Ground state of a quantum graph with two independent loops and five Dirichlet ends

The wires are AB, AD, BC, BD, CE, DF, DG, EI, FH, HI, HJ, AO, CO, EO, FO, IO of length 1. On each, the Hamiltonian is −d²/dx². At an end marked O, ψ = 0. At the vertices A to J, ψ is continuous and its outgoing slopes add up to zero. Bound the lowest level λ₁.

Bounds are rounded outwards (lower ones down, upper ones up), and the tabulated energies are rounded up. Gaps come from the printed bounds.

The total length is 16, and cutting DG or HJ would isolate a part from O, so rearrangement onto an interval with one free end gives λ₁ ≥ π²/1024 ≥ 0.00963.

The torsion function w solves −w″ = 1. Its vertex values, named after the vertices, obey Σ(own − neighbour's)/ℓ = Σℓ/2, summed over a vertex's wires, of lengths ℓ:

6A − 2B − 2D = 3
−2A + 6B − 2C − 2D = 3
−2B + 6C − 2E = 3
−A − B + 4D − F − G = 2
−2C + 6E − 2I = 3
−2D + 6F − 2H = 3
−2D + 2G = 1
−2F + 6H − 2I − 2J = 3
−2E − 2H + 6I = 3
−2H + 2J = 1

So (A, B, C, D, E, F, G, H, I, J) = (1704, 2038, 1336, 2267, 1163, 1714, 2536, 2068, 1346, 2337)/538.

wire | ℓ | w, with x from the first end | maximum | ∫w | ∫w²
AB | 1 | 852/269 + 603x/538 − x²/2 | 3.788 at B | 3.561 | 12.71
AD | 1 | 852/269 + 416x/269 − x²/2 | 4.214 at D | 3.774 | 14.33
BC | 1 | 1019/269 − 433x/538 − x²/2 | 3.788 at B | 3.219 | 10.51
BD | 1 | 1019/269 + 249x/269 − x²/2 | 4.217 at x = 249/269 | 4.084 | 16.70
CE | 1 | 668/269 + 48x/269 − x²/2 | 2.499 at x = 48/269 | 2.406 | 5.80
DF | 1 | 2267/538 − 142x/269 − x²/2 | 4.214 at D | 3.783 | 14.40
DG | 1 | 2267/538 + x − x²/2 | 4.714 at G | 4.547 | 20.70
EI | 1 | 1163/538 + 226x/269 − x²/2 | 2.515 at x = 226/269 | 2.415 | 5.84
FH | 1 | 857/269 + 623x/538 − x²/2 | 3.844 at H | 3.598 | 12.98
HI | 1 | 1034/269 − 453x/538 − x²/2 | 3.844 at H | 3.256 | 10.75
HJ | 1 | 1034/269 + x − x²/2 | 4.344 at J | 4.177 | 17.47
AO | 1 | 852/269 − 1435x/538 − x²/2 | 3.167 at A | 1.667 | 3.62
CO | 1 | 668/269 − 1067x/538 − x²/2 | 2.483 at C | 1.325 | 2.27
EO | 1 | 1163/538 − 447x/269 − x²/2 | 2.162 at E | 1.164 | 1.75
FO | 1 | 857/269 − 1445x/538 − x²/2 | 3.186 at F | 1.676 | 3.66
IO | 1 | 673/269 − 1077x/538 − x²/2 | 2.502 at I | 1.334 | 2.30

For a positive function, the least value of −w″/w is a lower bound (Barta), so λ₁ ≥ 1/max w ≥ 0.2121. As a trial state, w gives λ₁ ≤ ∫w/∫w² ≈ 45.99/155.8, at most 0.2952.

Grounding one more vertex (ψ = 0 there) gives a lowest level of at most λ₂. The new torsion function peaks at 15/4 for A, 47/13 for B, 3.888 for C, 3.159 for D, 4.316 for E, 2.998 for F, 3.804 for G, 107/28 for H, 4.256 for I and 4.256 for J. With F grounded it has A = 989/440, B = 151/55, C = 219/110, D = 1099/440, E = 19/11, G = 1319/440, H = 203/110, I = 93/55, J = 129/55 and peaks at G, so Barta gives λ₂ ≥ 0.333.

With more digits, the energy of w is 45.9876/155.797 ≈ 0.29518, and its variance is 16/155.797 − 0.29518² ≈ 0.01557. Temple's bound is 0.29518 − 0.01557/(0.333 − 0.29518), which leaves nothing. Each further step solves −v″ = w and replaces w by v. The table gives its energy and variance, and Temple's bound both with λ₂ ≥ 0.333 and with λ₂ ≥ 0.584, which an exact count of levels proves.

step | upper | variance | lower, with 0.333 | with 0.584 | smaller gap/upper | time so far
1 | 0.2952 | 0.01557 | no bound | 0.2412 | 18% | <1 ms
2 | 0.2888 | 0.000341 | 0.2810 | 0.2876 | 0.42% | 3 ms
3 | 0.288356 | 2.82×10⁻⁵ | 0.287724 | 0.288260 | 0.033% | 6 ms
4 | 0.288311 | 3.55×10⁻⁶ | 0.288231 | 0.288298 | 0.0045% | 9 ms